Which operators carry a lower bound: one C–C σ bond and one C–O σ bond of cysteine with its O6–C5–O7–H14 dihedral at 120°

Cysteine (C₃H₇NO₂S, SMILES SCC(N)C(=O)O, with its heavy atoms numbered from the left), turned about its C5–O7 bond so that the dihedral O6–C5–O7–H14 is 120° (from 0°). Bond lengths in Å: C3–C5 1.53; C5–O7 1.34. We keep 4 electrons in 4 localized RHF/6-31G orbitals, and freeze the other 60. Filled in the mean field: 1 = σ(C5–O7), 2 = σ(C3–C5). Empty: 3 = σ*(C3–C5), 4 = σ*(C5–O7).

Let a_p and b_p remove an up and a down electron from orbital p, and E_pq = a_p†a_q + b_p†b_q. Then H = Σ h_pq E_pq + ½ Σ (pq|rs) (E_pq E_rs − δ_qr E_ps) is defined by these rounded integrals, with h_pq = h_qp and (pq|rs) = (qp|rs) = (rs|pq). Any others are set to zero. That can drop small repulsion integrals. With that and the rounding, this H is only a model of the active space. Energies are in millihartree.
h11 = −2744, h22 = −2338, h33 = −1316, h44 = −1497, h12 = −154, h13 = 24, h14 = −68, h23 = 202, h24 = −54, h34 = 83
(11|11) = 842, (11|22) = 403, (11|33) = 396, (11|44) = 715, (22|22) = 708, (22|33) = 633, (22|44) = 440, (33|33) = 618, (33|44) = 432, (44|44) = 681
(12|12) = 12, (13|13) = 15, (14|14) = 178, (23|23) = 153, (24|24) = 23, (34|34) = 27
(11|12) = 18, (11|13) = 23, (11|14) = −85, (11|23) = −94, (11|24) = 40, (11|34) = −29, (22|12) = 7, (22|13) = −31, (22|14) = 84, (22|23) = −23, (22|24) = −14, (22|34) = −6, (33|12) = 3, (33|13) = −26, (33|14) = 79, (33|23) = 2, (33|24) = −13, (33|34) = −2, (44|12) = 14, (44|13) = 18, (44|14) = −20, (44|23) = −112, (44|24) = 22, (44|34) = −8
(12|13) = −8, (12|14) = 12, (12|23) = −16, (12|24) = 14, (12|34) = −12, (13|14) = −17, (13|23) = −7, (13|24) = −8, (13|34) = 12, (14|23) = −36, (14|24) = −9, (14|34) = 20, (23|24) = −6, (23|34) = −11, (24|34) = −20

E₀ is the lowest energy of this finite-basis H for 4 electrons with total spin 0. ⟨H⟩ is linear in the moments γ_pq = ⟨E_pq⟩ and Γ(pq|rs) = ⟨E_pq E_rs⟩ − δ_qr γ_ps, the spin-free one- and two-electron reduced density matrices (RDMs). As H is real, we can take the state to be real, with γ_pq = γ_qp and Γ(pq|rs) = Γ(rs|pq) = Γ(qp|sr). Minimizing ⟨H⟩ over all values of the moments that meet a chosen set of necessary conditions is a semidefinite program, and gives a lower bound (the variational 2-RDM method, or bootstrap).

Our operators are the excitations E_pq, the triplet excitations M_pq = √6 b_p†a_q, the singlet pairs S_pq = b_q a_p + b_p a_q, the triplet pairs T_pq = √6 a_q a_p, the hole pairs S† and T†, and c_p = √2 a_p and c†. The square roots only clear fractions. Averaging a state over all directions of its spin leaves γ and Γ unchanged, so we always do so, for trial states too. Then γ and Γ determine the averages of our operators' products. Normal ordering gives
⟨M_pq†M_rs⟩ = 3δ_pr γ_qs − Γ(qp|rs) − 2Γ(qs|rp)
⟨S_pq†S_rs⟩ = Γ(pr|qs) + Γ(ps|qr)
⟨T_pq†T_rs⟩ = Γ(pr|qs) − Γ(ps|qr)
For holes, add 2δ_pq w_rs + 2δ_rs w_pq − δ_ps w_rq − δ_rq w_ps to each Γ(pq|rs), where w = δ − γ.

The N-representability conditions that we impose are:
- Sum rules, two for the number of electrons and one for the total spin: Σ γ_pp = 4, Σ_r Γ(pq|rr) = 3γ_pq and Σ_r Γ(pr|rq) = 0.
- Box bounds: 0 ≤ γ_pp ≤ 2, 0 ≤ Γ(pp|qq) ≤ 4, and any other γ is within ±1 and Γ within ±2.
- ⟨A†A⟩ ≥ 0 for each single operator A above.
- The square O†O has ⟨O†O⟩ ≥ 0 for every real combination O of the operators in a chosen basis, so that their moment matrix ⟨A†B⟩ is positive semidefinite. It has a block for each type of operator, and the constant 1 counts as type E. Complete blocks give the P (S, T), Q (S†, T†) and G (E, M) conditions.

This H is small enough to diagonalize, so we do that first. To make a trial state, we take the main kets of the exact lowest state, and optimize and round their amplitudes. This trial state, which we don't normalize, gives an upper bound. In its kets, pq creates the singlet pair a_p†b_q† + a_q†b_p†, and pp creates a_p†b_p†.
ψ = 500|11 22⟩ − 40|11 33⟩ − 36|22 44⟩ − 4|11 44⟩ − 4|12 33⟩ − 4|12 44⟩ + 4|14 23⟩ + 4|22 34⟩ + 3|33 44⟩ + 2|11 34⟩ − 2|12 34⟩ − 2|22 33⟩
Its energy is U ≈ −7053.327, and its correlation energy, counted from its first ket, is 27. The orbitals hold 1.99, 1.99, 0.01 and 0.01 electrons. By the gap we mean U minus the lower bound, and by a gain or loss a rise or fall of the lower bound. We also use E₀ to judge our progress and decide when to stop.

We start with all 73 operators in the basis. The bound is then −7053.865, and the gap is 0.538. Adding the T1 and T2 conditions as well, ⟨O†O + OO†⟩ ≥ 0 for every cubic O, would leave 0.088. The question is which of our operators the bound needs, if we let the gap grow to a limit of about 12. Choices are made before rounding, and ties or very near ties are broken arbitrarily. Gains, losses and computed bounds follow from the rounded gaps, so a very small gain or loss shows as zero. Moments, matrix entries, weights and other diagnostics are each rounded from unrounded values, so they can disagree in the last digits, or show as zero when small. Numbers are computed in floating point unless they are called proved. Proved bounds are rounded outwards, and the windows between them come from the printed numbers, as do percentages. By the minimizer we mean the optimal moments, taken near their analytic centre if they aren't unique.

Leaving aside the smallest blocks:
block | operators | gap without it | gap with no other block
E | 17 | 21.08 | 28.32
M | 16 | 2.289 | 24.70
S | 10 | 1.169 | 793
S† | 10 | 1.150 | 648
T | 6 | 0.538 | 5145
T† | 6 | 0.538 | 5145

The dual solution is a certificate: it writes ⟨H⟩ as the bound plus nonnegative terms, such as weighted squares. A term's slack is its value in ψ, so the slacks add up to the gap and show where the bound, or ψ, falls short. In a tight certificate, an operator's square can therefore have a large weight only if the operator nearly annihilates ψ. A certificate's split into squares isn't unique, so squares that we quote in different places can come from different splits.

These are some of the certificate's main squares:
weight | operator | slack
615 | E14 − 0.13 E13 − 0.09 E23 − 0.1 + … | 0.06
487 | E23 − 0.09 E13 + 0.08 E32 − 0.06 E24 + … | 0.05
408 | E22 + E33 + 0.27 E12 − 2 + … | 0.17
108 | S22† + 0.15 S11† − 0.15 S23† − 0.09 S12† + … | 0.03
83 | M14 − 0.42 M23 + 0.16 M11 + 0.1 M22 + … | 0.02
62 | S44 + 0.28 S33 + 0.27 S14 − 0.17 S23 + … | 0.02
58 | S11† − 0.12 S14† + 0.09 S12† + 0.07 S44† + … | 0.005
Since E14 takes an electron from the nearly empty σ*(C5–O7), it nearly annihilates ψ, and its square averages to only 0.011 there.
To see why E23 and E32 go together, note that E23|11 33⟩ = E32|11 22⟩. These kets have amplitudes −40 and 500 in ψ, so they cancel in E23 + 0.08 E32. Its square averages to 0.0010 in ψ, against 0.014 for E23 alone.
The sum E22 + E33 counts the electrons in σ(C3–C5) and σ*(C3–C5) together, and that number fluctuates much less than its parts: its variance is 0.00073 in ψ, against 0.026 for E22 alone.

We first remove the whole of blocks T, c and c†, which leaves a gap of 0.538. We then try removing each operator in turn, and drop E11, M12, M24, M33, M43, S13, S24, S13†, S24†, T12† and T34†, which add little. That leaves a gap of 0.576. From here we remove one operator at a time. Removing an operator is like adding an infinite ε to its diagonal entry in the moment matrix. As ε grows, the bound falls at the rate Z, the operator's diagonal entry in the certificate's Gram matrix. But Z shrinks as other operators take over, at first over the range r = −Z/(dZ/dε). So Zr is a rough guide to the loss. It is usually too low, and far too low if the others can't take over fully. One extra solve gives Z and r for every operator, from the interior-point solver's Hessian on the central path at a barrier weight of gap/200. The first time, we try every removal by solving again. After that we try the four with the least Zr, five at random, and those that lost least when last tried. We take the one that loses least, and the tables show it with a random sample of the others that we tried.

Next we remove these, with the gap after each: M34 → 0.592; M21 → 0.606; S34† → 0.623; S12 → 0.645.

With 44 operators left, the gap is 0.645. We try 12 removals, and show 6.
operator | Z | r | Zr | loss
M13 | 3.9 | 0.0036 | 0.014 | 0.054
M31 | 0.011 | 4.5 | 0.050 | 0.078
S14 | 15 | 0.0010 | 0.015 | 0.046
S23 | 17 | 0.0011 | 0.019 | 0.068
S11† | 13 | 0.00080 | 0.010 | 0.583
S23† | 15 | 0.0012 | 0.018 | 0.034
We remove S23†, which puts a singlet pair into σ(C3–C5) and σ*(C3–C5).
The new minimizer has Γ(12|13) = 0.0020 (0.0000 in ψ; coefficient −16 in ⟨H⟩, counting every term with this moment). For A = S11†, B = S23† and C = S44†,
⟨A†A⟩ = 4 − 4γ11 + 2Γ(11|11) = 0.0222
⟨A†B⟩ = 2Γ(12|13) = 0.0039, ⟨B†B⟩ = 2 − γ22 − γ33 + Γ(22|33) + Γ(23|32) = 0.0012
⟨A†C⟩ = 2Γ(14|14) = −0.294, ⟨B†C⟩ = 2Γ(24|34) = 0.000, ⟨C†C⟩ = 4 − 4γ44 + 2Γ(44|44) = 3.98
So O = A − 0.9B + 0.07C has ⟨O†O⟩ = −0.0055, against 0.0015 in ψ.

With 43 operators left, the gap is 0.679. We try 13 removals, and show 7.
operator | Z | r | Zr | loss
E44 | 1.0 | 0.024 | 0.024 | 0.105
M32 | 0.35 | 0.25 | 0.088 | 0.842
S11 | 0.19 | 0.22 | 0.042 | 0.350
S14 | 25 | 0.0024 | 0.060 | 0.276
S11† | 11 | 0.00069 | 0.008 | 0.551
S12† | 9.3 | 0.0021 | 0.020 | 0.042
S14† | 11 | 0.0014 | 0.015 | 0.067
We remove S12†, which puts a singlet pair into σ(C5–O7) and σ(C3–C5). That makes E22 matter more: its loss rises from 1.185 to 45.4.
The new minimizer has Γ(12|22) = 0.0015 (0.0009 in ψ; coefficient 14 in ⟨H⟩) and Γ(24|24) = −0.033 (−0.016 in ψ; coefficient 23 in ⟨H⟩). For A = S22†, B = S12†, C = S33† and D = S44†,
⟨A†A⟩ = 4 − 4γ22 + 2Γ(22|22) = 0.0273
⟨A†B⟩ = −2γ12 + 2Γ(12|22) = −0.0006, ⟨B†B⟩ = 2 − γ11 − γ22 + Γ(11|22) + Γ(12|21) = 0.0012
⟨A†C⟩ = 2Γ(23|23) = −0.322, ⟨B†C⟩ = 2Γ(13|23) = 0.026, ⟨C†C⟩ = 4 − 4γ33 + 2Γ(33|33) = 3.97
⟨A†D⟩ = 2Γ(24|24) = −0.066, ⟨B†D⟩ = 2Γ(14|24) = 0.032, ⟨C†D⟩ = 2Γ(34|34) = 0.01, ⟨D†D⟩ = 4 − 4γ44 + 2Γ(44|44) = 3.98
So O = A − 0.8B + 0.09C + 0.02D has ⟨O†O⟩ = −0.0026, against 0.00033 in ψ.

Next we remove these, with the gap after each: S14† → 0.779; E44 → 0.842.

With 40 operators left, the gap is 0.842. We try 11 removals, and show 8.
operator | Z | r | Zr | loss
1 | 1514 | 0.00088 | 1.3 | 21.47
E12 | 33 | 0.020 | 0.66 | 5.49
E42 | 0.072 | 1.7 | 0.12 | 0.251
M22 | 14 | 0.0019 | 0.027 | 0.069
M42 | 0.0094 | 5.1 | 0.048 | 0.085
S11† | 11 | 0.00085 | 0.009 | 0.471
S44† | 0.13 | 0.31 | 0.040 | 0.396
T23† | 24 | 0.00083 | 0.020 | 0.203
We remove M22, which flips the spin in σ(C3–C5).
The new minimizer has Γ(22|44) = 0.013 (0.021 in ψ). For A = M22 and B = M44,
⟨A†A⟩ = 3γ22 − 3Γ(22|22) = 0.001
⟨A†B⟩ = −Γ(22|44) − 2Γ(24|42) = 0.008, ⟨B†B⟩ = 3γ44 − 3Γ(44|44) = 0.001
So O = A − B has ⟨O†O⟩ = −0.014, against 0.0031 in ψ.

With 39 operators left, the gap is 0.911. We try 13 removals, and show 9.
operator | Z | r | Zr | loss
E32 | 3.6 | 1.2 | 4.3 | 9.14
M11 | 37 | 0.0021 | 0.078 | 0.142
M31 | 0.013 | 4.0 | 0.052 | 0.088
M42 | 0.0085 | 5.2 | 0.044 | 0.073
S11 | 0.21 | 0.17 | 0.036 | 0.358
S14 | 29 | 0.0019 | 0.055 | 0.234
S22 | 0.38 | 0.34 | 0.13 | 0.583
S44 | 35 | 0.0010 | 0.035 | 0.842
T13† | 7.5 | 0.023 | 0.17 | 0.258
We remove M42, which moves an electron from σ(C3–C5) to σ*(C5–O7) and flips its spin. That makes the constant matter more: its loss rises from 26.36 to 54.3.
The new minimizer has Γ(14|14) = −0.147 (−0.143 in ψ; coefficient 178 in ⟨H⟩) and Γ(14|24) = 0.026 (0.016 in ψ; coefficient −18 in ⟨H⟩). For A = M14, B = M41, C = M42 and D = M31,
⟨A†A⟩ = 3γ44 − 2Γ(11|44) − Γ(14|41) = 0.03356
⟨A†B⟩ = −3Γ(14|14) = 0.4423, ⟨B†B⟩ = 3γ11 − 2Γ(11|44) − Γ(14|41) = 5.962
⟨A†C⟩ = −3Γ(14|24) = −0.077, ⟨B†C⟩ = 3γ12 − 2Γ(12|44) − Γ(14|42) = 0.00, ⟨C†C⟩ = 3γ22 − 2Γ(22|44) − Γ(24|42) = 5.94
⟨A†D⟩ = −3Γ(13|14) = −0.044, ⟨B†D⟩ = −2Γ(11|34) − Γ(13|41) = 0.00, ⟨C†D⟩ = −2Γ(12|43) − Γ(13|42) = 0.00, ⟨D†D⟩ = 3γ11 − 2Γ(11|33) − Γ(13|31) = 5.94
So O = A − 0.07B + 0.013C + 0.007D has ⟨O†O⟩ = −0.00047, against 0.00028 in ψ.

With 38 operators left, the gap is 0.984. We try 10 removals, and show 8.
operator | Z | r | Zr | loss
E41 | 3.7 | 1.5 | 5.6 | 8.37
E43 | 22 | 0.018 | 0.40 | 3.53
M11 | 39 | 0.0020 | 0.078 | 0.154
M31 | 0.013 | 4.0 | 0.052 | 0.086
S23 | 40 | 0.0019 | 0.076 | 0.279
S11† | 21 | 0.00062 | 0.013 | 0.436
T23† | 37 | 0.00063 | 0.023 | 0.153
T24† | 3.9 | 0.025 | 0.10 | 0.180
We remove M31, which moves an electron from σ(C5–O7) to σ*(C3–C5) and flips its spin.
The new minimizer has Γ(14|14) = −0.147 (−0.143 in ψ; coefficient 178 in ⟨H⟩) and Γ(13|14) = 0.020 (0.016 in ψ; coefficient −34 in ⟨H⟩). For A = M14, B = M13, C = M41 and D = M31,
⟨A†A⟩ = 3γ44 − 2Γ(11|44) − Γ(14|41) = 0.03332
⟨A†B⟩ = 3γ34 − 2Γ(11|34) − Γ(13|41) = −0.00178, ⟨B†B⟩ = 3γ33 − 2Γ(11|33) − Γ(13|31) = 0.0191
⟨A†C⟩ = −3Γ(14|14) = 0.4419, ⟨B†C⟩ = −3Γ(13|14) = −0.060, ⟨C†C⟩ = 3γ11 − 2Γ(11|44) − Γ(14|41) = 5.961
⟨A†D⟩ = −3Γ(13|14) = −0.060, ⟨B†D⟩ = −3Γ(13|13) = 0.027, ⟨C†D⟩ = −2Γ(11|34) − Γ(13|41) = 0.00, ⟨D†D⟩ = 3γ11 − 2Γ(11|33) − Γ(13|31) = 5.94
So O = A − 0.2B − 0.076C + 0.01D has ⟨O†O⟩ = −0.00048, against 0.00028 in ψ.

With 37 operators left, the gap is 1.070. We try 12 removals, and show 6.
operator | Z | r | Zr | loss
M11 | 38 | 0.0018 | 0.068 | 0.155
M13 | 4.1 | 0.025 | 0.10 | 0.228
S14 | 28 | 0.0023 | 0.064 | 0.223
S44† | 0.23 | 0.14 | 0.032 | 0.334
T23† | 39 | 0.00058 | 0.023 | 0.197
T24† | 4.8 | 0.028 | 0.13 | 0.241
We remove M11, which flips the spin in σ(C5–O7).
The new minimizer has Γ(11|13) = −0.004 (0.000 in ψ; coefficient 46 in ⟨H⟩). For A = M11 and B = M13,
⟨A†A⟩ = 3γ11 − 3Γ(11|11) = 0.0033
⟨A†B⟩ = 3γ13 − 3Γ(11|13) = 0.0082, ⟨B†B⟩ = 3γ33 − 2Γ(11|33) − Γ(13|31) = 0.007
So O = A − 0.8B has ⟨O†O⟩ = −0.0053, against 0.0033 in ψ.

With 36 operators left, the gap is 1.225. We try 15 removals, and show 7.
operator | Z | r | Zr | loss
M13 | 4.5 | 0.023 | 0.10 | 0.274
S14 | 28 | 0.0026 | 0.073 | 0.259
S22 | 0.28 | 0.48 | 0.13 | 0.589
S34 | 8.5 | 0.0079 | 0.067 | 0.162
S44 | 28 | 0.0015 | 0.042 | 0.773
S44† | 0.23 | 0.21 | 0.048 | 0.355
T14† | 266 | 0.0073 | 1.9 | 1.065
We remove S34, which takes a singlet pair from σ*(C3–C5) and σ*(C5–O7).
The new minimizer has Γ(33|34) = 0.0038 (0.000 in ψ; coefficient −4 in ⟨H⟩), Γ(23|24) = 0.020 (0.008 in ψ; coefficient −12 in ⟨H⟩), Γ(22|22) = 1.99, Γ(23|23) = −0.164, Γ(33|33) = 0.014, Γ(33|44) = 0.003 and Γ(34|43) = −0.003. For O = S34 − 0.9 S33 − 0.1 S22,
⟨O†O⟩ = [Γ(33|44) + Γ(34|43)] + 1.62Γ(33|33) + 0.02Γ(22|22) − 3.6Γ(33|34) − 0.4Γ(23|24) + 0.36Γ(23|23) = 0.0000 + 0.0227 + 0.0398 − 0.0137 − 0.0080 − 0.0590 = −0.0182, against 0.0029 in ψ.

With 35 operators left, the gap is 1.387. We try 13 removals, and show 9.
operator | Z | r | Zr | loss
E12 | 25 | 0.019 | 0.48 | 14.25
E24 | 110 | 0.012 | 1.3 | 55.5
M13 | 5.7 | 0.026 | 0.15 | 0.573
S11 | 0.16 | 0.32 | 0.051 | 0.360
S14 | 40 | 0.0031 | 0.12 | 0.377
S23 | 47 | 0.0026 | 0.12 | 0.372
S33 | 23 | 0.0021 | 0.048 | 0.638
S44 | 26 | 0.0019 | 0.049 | 0.746
S33† | 0.55 | 0.44 | 0.24 | 0.376
We remove S11, which takes a singlet pair from σ(C5–O7).
The new minimizer has Γ(13|13) = −0.041 (−0.008 in ψ; coefficient 15 in ⟨H⟩), Γ(34|34) = −0.0007 (0.0021 in ψ; coefficient 27 in ⟨H⟩), Γ(24|24) = −0.035 (−0.016 in ψ; coefficient 23 in ⟨H⟩), Γ(11|11) = 1.99, Γ(12|12) = 0.01, Γ(14|14) = −0.150, Γ(22|22) = 1.99, Γ(23|23) = −0.164, Γ(33|33) = 0.0148 and Γ(44|44) = 0.0120. For O = S33 + S44 + 0.1 S11 + 0.1 S22,
⟨O†O⟩ = 2Γ(33|33) + 2Γ(44|44) + 0.02Γ(11|11) + 0.02Γ(22|22) + 4Γ(34|34) + 0.4Γ(13|13) + 0.4Γ(23|23) + 0.4Γ(14|14) + 0.4Γ(24|24) + 0.04Γ(12|12) = 0.133 (diagonal) − 0.158 (cross terms) = −0.025, against 0.0049 in ψ.

With 34 operators left, the gap is 1.747. We try 9 removals, and show 7.
operator | Z | r | Zr | loss
1 | 870 | 0.00088 | 0.77 | 77.2
E12 | 36 | 0.020 | 0.72 | 14.24
E34 | 23 | 0.018 | 0.41 | 3.77
E43 | 17 | 0.019 | 0.32 | 6.07
M44 | 13 | 0.0046 | 0.060 | 72.3
S23 | 47 | 0.0023 | 0.11 | 0.228
T23† | 103 | 0.0013 | 0.13 | 0.322
We remove S23, which takes a singlet pair from σ(C3–C5) and σ*(C3–C5).
The new minimizer has Γ(12|43) = 0.0035 (0.0000 in ψ; coefficient −24 in ⟨H⟩) and Γ(13|42) = 0.0037 (0.0003 in ψ; coefficient −16 in ⟨H⟩). For A = S14 and B = S23,
⟨A†A⟩ = Γ(11|44) + Γ(14|41) = 0.002
⟨A†B⟩ = Γ(12|43) + Γ(13|42) = 0.0072, ⟨B†B⟩ = Γ(22|33) + Γ(23|32) = 0.001
So O = A − B has ⟨O†O⟩ = −0.011, against 0.0016 in ψ.

Next we remove S14, which leaves a gap of 1.985.

With 32 operators left, the gap is 1.985. We try 9 removals, and show 8.
operator | Z | r | Zr | loss
E24 | 95 | 0.012 | 1.1 | 62.3
E42 | 0.22 | 3.1 | 0.68 | 1.37
M32 | 0.41 | 0.78 | 0.32 | 1.01
M44 | 15 | 0.0068 | 0.10 | 332
S22 | 0.23 | 0.51 | 0.12 | 0.184
S44 | 2.5 | 0.038 | 0.10 | 0.184
S11† | 53 | 0.0050 | 0.27 | 1.11
T24† | 4.8 | 0.039 | 0.19 | 0.336
We remove S22, which takes a singlet pair from σ(C3–C5).
The new minimizer has Γ(34|34) = −0.009 (0.002 in ψ; coefficient 27 in ⟨H⟩), Γ(22|22) = 1.98, Γ(23|23) = −0.167, Γ(24|24) = −0.04, Γ(33|33) = 0.015 and Γ(44|44) = 0.011. For O = S33 + 0.7 S44 + 0.1 S22,
⟨O†O⟩ = 2Γ(33|33) + 0.98Γ(44|44) + 0.02Γ(22|22) + 2.8Γ(34|34) + 0.4Γ(23|23) + 0.28Γ(24|24) = 0.030 + 0.011 + 0.040 − 0.025 − 0.067 − 0.011 = −0.022, against 0.014 in ψ.

Next we remove these, with the gap after each: S33 → 2.169; S44 → 2.169.

With 29 operators left, the gap is 2.169. We try 7 removals.
operator | Z | r | Zr | loss
E22 | 270 | 0.010 | 2.7 | 227.6
M13 | 5.8 | 0.027 | 0.16 | 0.523
M44 | 11 | 0.015 | 0.17 | 332
S22† | 119 | 0.0046 | 0.55 | 1.48
S44† | 0.44 | 0.80 | 0.35 | 1.62
T23† | 60 | 0.0015 | 0.090 | 0.479
T24† | 4.5 | 0.039 | 0.18 | 0.358
We remove T24†, which puts a triplet pair into σ(C3–C5) and σ*(C5–O7).
The new minimizer has Γ(12|44) = −0.003 (0.002 in ψ; coefficient 28 in ⟨H⟩) and γ44 = 0.0121 (0.0113 in ψ). For A = T14†, B = T13† and C = T24†,
⟨A†A⟩ = 6 − 3γ11 − 3γ44 + Γ(11|44) − Γ(14|41) = 0.0010
⟨A†B⟩ = −3γ34 + Γ(11|34) − Γ(13|41) = 0.0055, ⟨B†B⟩ = 6 − 3γ11 − 3γ33 + Γ(11|33) − Γ(13|31) = 0.030
⟨A†C⟩ = −3γ12 + Γ(12|44) − Γ(14|42) = −0.0086, ⟨B†C⟩ = Γ(12|34) − Γ(14|32) = 0.012, ⟨C†C⟩ = 6 − 3γ22 − 3γ44 + Γ(22|44) − Γ(24|42) = 0.040
So O = A − 0.3B + 0.3C has ⟨O†O⟩ = −0.0033, against 0.0018 in ψ.

With 28 operators left, the gap is 2.527. We try 12 removals, and show 7.
operator | Z | r | Zr | loss
E31 | 0.27 | 2.8 | 0.76 | 1.19
E41 | 4.0 | 1.6 | 6.4 | 10.20
E42 | 0.24 | 2.5 | 0.60 | 1.17
M13 | 3.2 | 0.018 | 0.058 | 0.291
M23 | 71 | 0.015 | 1.1 | 16.08
S44† | 0.39 | 0.82 | 0.32 | 1.48
T23† | 27 | 0.00083 | 0.022 | 0.266
We remove T23†, which puts a triplet pair into σ(C3–C5) and σ*(C3–C5).

With 27 operators left, the gap is 2.793. We try 11 removals, and show 8.
operator | Z | r | Zr | loss
E14 | 541 | 0.026 | 14 | 82.0
E33 | 347 | 0.014 | 4.9 | 460
E42 | 0.24 | 2.2 | 0.53 | 1.02
M13 | 2.7 | 0.021 | 0.057 | 0.49
M14 | 157 | 0.022 | 3.5 | 36.9
M23 | 76 | 0.011 | 0.84 | 16.86
M44 | 19 | 0.0036 | 0.068 | 332
S11† | 35 | 0.0044 | 0.15 | 1.26
We remove M13, which moves an electron from σ*(C3–C5) to σ(C5–O7) and flips its spin. That makes the constant matter more: its loss rises from 202.4 to 282.0.

With 26 operators left, the gap is 3.28. We try 8 removals.
operator | Z | r | Zr | loss
E14 | 539 | 0.030 | 16 | 180.2
E42 | 0.25 | 2.2 | 0.55 | 1.08
M44 | 19 | 0.0037 | 0.070 | 332
S11† | 49 | 0.0046 | 0.23 | 1.00
S33† | 0.82 | 0.53 | 0.43 | 1.31
S44† | 0.46 | 0.75 | 0.35 | 1.36
T13† | 3.6 | 0.082 | 0.30 | 0.89
T14† | 147 | 0.0028 | 0.41 | 0.89
We remove T13†, which puts a triplet pair into σ(C5–O7) and σ*(C3–C5).

Next we remove T14†, which leaves a gap of 4.17.

With 24 operators left, the gap is 4.17. We try 9 removals, and show 8.
operator | Z | r | Zr | loss
1 | 1759 | 0.011 | 19 | 292.5
E24 | 129 | 0.0061 | 0.79 | 135.6
E31 | 0.38 | 2.4 | 0.91 | 1.58
E41 | 4.2 | 1.4 | 5.9 | 9.75
M32 | 1.0 | 1.2 | 1.2 | 1.64
M44 | 19 | 0.0034 | 0.065 | 332
S11† | 38 | 0.0035 | 0.13 | 0.94
S33† | 0.46 | 0.48 | 0.22 | 0.95
We remove S11†, which puts a singlet pair into σ(C5–O7).

With 23 operators left, the gap is 5.11. We try 9 removals, and show 8.
operator | Z | r | Zr | loss
E22 | 447 | 0.078 | 35 | 562
E42 | 0.45 | 1.7 | 0.77 | 1.89
M14 | 192 | 0.16 | 31 | 55.9
M41 | 1.3 | 5.3 | 6.9 | 11.00
M44 | 38 | 0.0021 | 0.080 | 332
S22† | 67 | 0.014 | 0.94 | 0.61
S33† | 0.65 | 0.85 | 0.55 | 0.61
S44† | 0.16 | 3.4 | 0.54 | 0.61
We remove S22†, which puts a singlet pair into σ(C3–C5).

Next we remove these, with the gap after each: S33† → 5.72; S44† → 5.72.

Every removal that we try now would take the gap past our limit, so we stop. A check of all the removals shows that the cheapest, of E32, would raise it to 14.97. We end with these 20 operators, for which the bound is −7059.05 and the gap is 5.72:
Block E: all but E11 and E44
Block M: M14, M23, M32, M41, M44

Losses don't add. Two operators that can stand in for each other lose more together than the sum, and two that need each other lose less. We try a random 40 of the 165 pairs that share an orbital or a block. These are the three that lose most relative to the sum, the two that lose least, and three more at random:
A | B | without A | without B | without both
1 | E22 | 358 | 598 | 699
E12 | E21 | 84.0 | 81.3 | 786
E12 | E42 | 84.0 | 45.3 | 184.3
E31 | E32 | 31.9 | 9.25 | 68.7
E32 | M23 | 9.25 | 34.0 | 316
E41 | M41 | 9.67 | 10.97 | 342
E41 | M44 | 9.67 | 332 | 341
M23 | M44 | 34.0 | 332 | 346

For comparison, a greedy search upwards from an empty basis picks these, with the gap after each: M11 and M14 → 4809; M44 → 4351; M23 → 3575; M13 → 3013; M41 → 2557; M12 → 2064; M32 → 1669; M24 → 1315; M43 → 889; M21 → 492; M31 → 305; M22 → 137.9; M34 → 79.6; M42 → 24.70; E14, E23, E32 and E41 → 11.98. It takes one more step, to a gap of 11.92 with 20 operators added in all, but we undo it because it gains less per operator than this search's threshold for a last step, about 1.5% of the gap. The operators left by pruning had no such threshold to meet, so the comparison isn't on equal terms.

The sum-of-squares certificate for the conditions that we chose, rounded to rational numbers and verified in exact arithmetic, proves E₀ ≥ −7059.05. These are some of its main squares:
weight | operator | slack
548 | E14 + 0.26 E22 + 0.25 E33 − 0.52 + … | 0.5
503 | E33 + 0.96 E22 − 0.27 E21 − 1.93 + … | 0.2
405 | E23 + 0.09 E32 − 0.07 E12 + 0.09 + … | 0.3
179 | M14 − 0.27 M23 − 0.13 M44 − 0.08 M41 + … | 0.2
151 | E24 − 0.18 E43 + 0.14 E12 − 0.18 + … | 1.4
122 | M23 + 0.11 M44 − 0.09 M32 + … | 0.2
The sum E22 + E33 counts the electrons in σ(C3–C5) and σ*(C3–C5) together, and that number fluctuates much less than its parts: its variance is 0.00073 in ψ, against 0.026 for E33 alone.

With the trial state, we have proved −7059.05 ≤ E₀ ≤ −7053.32, a window of 5.73, or 21% of ψ's correlation energy. Our earlier diagonalization gave E₀ ≈ −7053.41, so the lower bound is off by 5.64 and the upper by 0.09.